Band bottom of a tetragonal array of quantum dots with space group P4/nmm

A particle in the infinite continuum has H = −∇²/(4π²) + V. The cell is spanned by perpendicular vectors of lengths 1, 1 and 1.5. With centres in fractional coordinates, V = −0.4 in balls of radius 0.27 centred at (1/4, 1/4, 0.8) and (3/4, 3/4, 0.2); and V = 0 elsewhere. Bound its least energy E₀.

Bounds are rounded outwards (lower ones down, upper ones up), and each term in a sum's upper bound is rounded up. Percentage widths come from the printed numbers.

The balls fill f = 2×(4π/3)×0.27³/1.5 ≈ 0.1099306 of the cell. So ⟨V⟩ ≈ −0.0439722, its variance is σ² ≈ 0.015655, and −0.4 ≤ E₀ ≤ −0.04397. Wave vectors are listed in the reciprocal basis, so exp(2πi G·r) is periodic for integers G = (h, j, l), and |G|² = h² + j² + (4/9)l². The ground state is periodic, and every wave but the constant has kinetic energy t = |G|² ≥ 4/9. Temple's bound is ⟨V⟩ − σ²/(4/9 − 0.4 − ⟨V⟩) ≥ −0.222. Capping all those t at 4/9 lowers H to 4/9 + V minus 4/9 times the projector on the constant. So E is a lower bound if 4/9 + V − E is positive, with harmonic mean at least 4/9. At E = −0.11934 that mean is 1/(0.1099306/(4/9 − 0.28066) + 0.8900694/(4/9 + 0.11934)) ≈ 0.444458.

The Fourier coefficients are V(G) = V f F S, where F = 3(sin x − x cos x)/x³ at x = 2π|G| × radius, and S is the mean of exp(−2πi G·r) over the centres. Let w sum |V(G)|² over a set of equivalent G, so that by Parseval the w total σ². Among the first shells, it vanishes for (1, 0, 0). Off the constant, H ≥ t − 0.4, so by the Schur complement any E below 2/45 with Σ w/(t − 0.4 − E) ≤ ⟨V⟩ − E is a lower bound. Try E = −0.05594, with F and w calculated from unrounded values:

G | count | t | x | F | S | w | w/(t − 0.34406) ≤
(0, 0, 1) | 2 | 4/9 | 1.13 | 0.878 | 0.309 | 0.0002845 | 0.002835
(1, 0, 1) | 8 | 13/9 | 2.04 | 0.641 | 0.951 | 0.0057573 | 0.005233
(0, 0, 2) | 2 | 16/9 | 2.26 | 0.573 | −0.809 | 0.0008324 | 0.000581
(1, 1, 0) | 4 | 2 | 2.40 | 0.531 | −1 | 0.002180 | 0.001317
(1, 1, 1) | 8 | 22/9 | 2.65 | 0.452 | −0.309 | 0.000302 | 0.000144
(1, 0, 2) | 8 | 25/9 | 2.83 | 0.398 | 0.588 | 0.0008462 | 0.000348
(1, 1, 2) | 8 | 34/9 | 3.30 | 0.260 | 0.809 | 0.000682 | 0.000199

The remaining 0.00477, or 30% of σ², has t ≥ 4 and adds at most 0.001305. The total, 0.011962, is under ⟨V⟩ − E ≥ 0.011967, so E₀ ≥ −0.05594, which beats −0.11934.

In real space, cut out a ball of radius 0.463 around each dot, with a free (Neumann) wall, which can only lower the energy. These don't overlap, and H ≥ 0 between them. At E = −0.08829 the radial solution sin(qr)/r has q ≈ 3.508, no node, and u′/u ≈ −1.1800 at r = 0.27. The outer solution, with decay rate 1.86696 and no slope at the wall, has the lower value −1.1803 there. Joined, they make a positive u with Hu ≥ Eu, so E₀ ≥ −0.08829, which is no better than −0.05594.

Now keep all waves below t = Λ, and write [g] for a function's matrix in them. Schur's bound subtracts ([V²] − [V]²)/(Λ − 0.4 − E) from [V]. Capping the kinetic energy at Λ replaces [V] by [1/(Λ + V − E)]⁻¹ − Λ + E, since a positive g is at least [1/g]⁻¹. Either way, E is a lower bound if t plus that matrix has no eigenvalue below E.

waves | Λ | Ritz (upper) | Schur | capped | width/(⟨V⟩ − E₀) | time
1 | 4/9 | −0.043 | −0.133 | −0.120 | 926% | 3 ms
17 | 2 | −0.0495 | −0.0563 | −0.0556 | 73% | 3 ms
45 | 4 | −0.0517 | −0.0535 | −0.0534 | 20% | 5 ms
145 | 76/9 | −0.05213 | −0.05268 | −0.05267 | 6.5% | 23 ms
375 | 16 | −0.05226 | −0.05245 | −0.05245 | 2.3% | 0.2 s
1009 | 265/9 | −0.052291 | −0.052372 | −0.052372 | 0.97% | 2.1 s

So −0.052372 ≤ E₀ ≤ −0.052291. The table's percentages take ⟨V⟩ − E₀ as 0.0083188. From 145 waves on, the width falls about as Λ^−1.5. The Ritz state has kinetic energy 0.0096, and 15% of its weight in the balls, which fill 11%.

Second-order perturbation theory has Σw/t ≈ 0.000640 + 0.003986 + 0.000468 + 0.001090 + 0.000124 + 0.000305 + 0.000181, plus at most 0.001193. Its energy, in [−0.05196, −0.05076], is provably too high.

At other strengths:

V scaled by | ⟨V⟩ | capped, one wave | E₀ from 375 waves
−1 | 0.04397 | 0.02381 | [0.03762, 0.03775]
0.25 | −0.01099 | −0.01365 | [−0.011466, −0.011456]
1 | −0.04397 | −0.11934 | [−0.05245, −0.05226]
4 | −0.17589 | −1.21966 | [−0.3900, −0.3846]